A rotating quantum dot: 6 spin-polarized electrons with angular momentum 19 at coupling 2

In the 2D continuum and in oscillator units, 6 spin-polarized electrons have H = Σ (pᵢ² + rᵢ²)/2 + Σ 2/rᵢⱼ, with 15 pairs. Bound the lowest energy E with total angular momentum 19.

Final and intermediate bounds are rounded outwards (lower ones down, upper ones up), with their coefficients rounded in the safe direction. Gaps come from the printed bounds.

1. No repulsion. Angular momentum 19 takes at least 19 quanta, so E ≥ 19 + 6 = 25.

2. A tangent. 1/r is convex in r², so 1/r ≥ 3/(2d) − r²/(2d³) for any d > 0, which leaves a solvable oscillator. The sum of rᵢⱼ² is the particle number times the sum of squared distances from the centre of mass, so only the relative modes soften, to a frequency Ω. Here Ω² = 1 − 12/d³ and the constant is 45/d. The 19 quanta cost 1 each in the centre of mass and Ω < 1 otherwise, so with zero-point motion the oscillators give at least 1 + 24Ω. At and near the optimized d:
d = 3.1: Ω = √(1 − 12/3.1³) ≥ 0.7727 and E ≥ 1 + 24·0.7727 + 45/3.1 ≥ 34.060
d = 3.4: Ω = √(1 − 12/3.4³) ≥ 0.8334 and E ≥ 1 + 24·0.8334 + 45/3.4 ≥ 34.236
d = 4.2: Ω = √(1 − 12/4.2³) ≥ 0.9154 and E ≥ 1 + 24·0.9154 + 45/4.2 ≥ 33.683

3. A determinant. Fill the unit oscillator's orbitals, labelled by right and left circular quanta: (0,0) (1,0) (3,0) (4,0) (5,0) (6,0) for all spins parallel. The pair distribution follows from the form factors ⟨a|e^(ik·r)|b⟩, quoted without e^(−x/2), where x = k²/2. Each mode contributes the Laguerre polynomial Lₙ(y) on the diagonal, and the squared modulus (m!/n!)y^(n−m)[Lₘ^(n−m)(y)]² between m < n quanta, with y = x/2.
The diagonal form factors sum to 6 − 19x/2 + 17x²/4 − 35x³/48 + 7x⁴/128 − 7x⁵/3840 + x⁶/46080, whose square is 36 − 114x + 565x²/4 − 179x³/2 + 3127x⁴/96 − 13937x⁵/1920 + 5941x⁶/5760 − 551x⁷/5760 + 4301x⁸/737280 − 511x⁹/2211840 + 7x¹⁰/1228800 − 7x¹¹/88473600 + x¹²/2123366400.
Exchange removes the sum of all squared moduli, 6 − 3x + 25x²/4 − 14x³/3 + 457x⁴/192 − 283x⁵/384 + 169x⁶/1152 − 73x⁷/3840 + 1187x⁸/737280 − 97x⁹/1105920 + 131x¹⁰/44236800 − x¹¹/17694720 + x¹²/2123366400.
Halving the rest, Σ⟨e^(ik·rᵢⱼ)⟩ = (15 − 111x/2 + 135x²/2 − 509x³/12 + 5797x⁴/384 − 3.2609375x⁵ + 637x⁶/1440 − 883x⁷/23040 + 173x⁸/81920 − 317x⁹/4423680 + 121x¹⁰/88473600 − x¹¹/88473600)e^(−x). By Fourier transformation, xʲe^(−x) adds to ⟨rˢ⟩ the Gaussian's value times (−s/2)(1 − s/2)…(j − 1 − s/2).
In Σ⟨1/rᵢⱼ⟩ the powers of x count as 1, 1/2, 3/4, 15/8, … times √(π/2), which gives (15 − 111/4 + 405/8 − 2545/32 + 202895/2048 − 394443/4096 + 147147/2048 − 2651649/65536 + 70135065/4194304 − 80915835/16777216 + 117366249/134217728 − 20369349/268435456)·√(π/2) ≤ 6.5164.
Its centre of mass isn't in the ground state, so the determinant is kept whole, with the oscillator energy 25, half of it kinetic.

4. The upper bound. Stretching that state by t gives ⟨H⟩ ≤ 25/(2t²) + 25t²/2 + 13.033/t. At t = 1.12, E ≤ 37.282.

Result: 34.236 ≤ E ≤ 37.282. The gap is 24.8% of the trial energy's rise above step 1, 12.282.

The single tangent and the same determinant at other couplings, with gaps relative to the upper bound's rise above 25:
Coupling 0.4: 26.9168 ≤ 1 + 24·√(1 − 2.4/3.2³) + 9/3.2 ≤ E ≤ (25/2)(1.026² + 1/1.026²) + 2.60656/1.026 ≤ 27.5735, a gap of 25.5%
Coupling 1.2: 30.643 ≤ 1 + 24·√(1 − 7.2/3.3³) + 27/3.3 ≤ E ≤ (25/2)(1.08² + 1/1.08²) + 7.81968/1.08 ≤ 32.538, a gap of 25.1%
Coupling 3: 38.566 ≤ 1 + 24·√(1 − 18/3.5³) + 67.5/3.5 ≤ E ≤ (25/2)(1.18² + 1/1.18²) + 19.5492/1.18 ≤ 42.950, a gap of 24.4%
Coupling 5: 46.763 ≤ 1 + 24·√(1 − 30/3.8³) + 112.5/3.8 ≤ E ≤ (25/2)(1.28² + 1/1.28²) + 32.582/1.28 ≤ 53.565, a gap of 23.8%
Coupling 10: 65.21 ≤ 1 + 24·√(1 − 60/4.3³) + 225/4.3 ≤ E ≤ (25/2)(1.5² + 1/1.5²) + 65.164/1.5 ≤ 77.13, a gap of 22.9%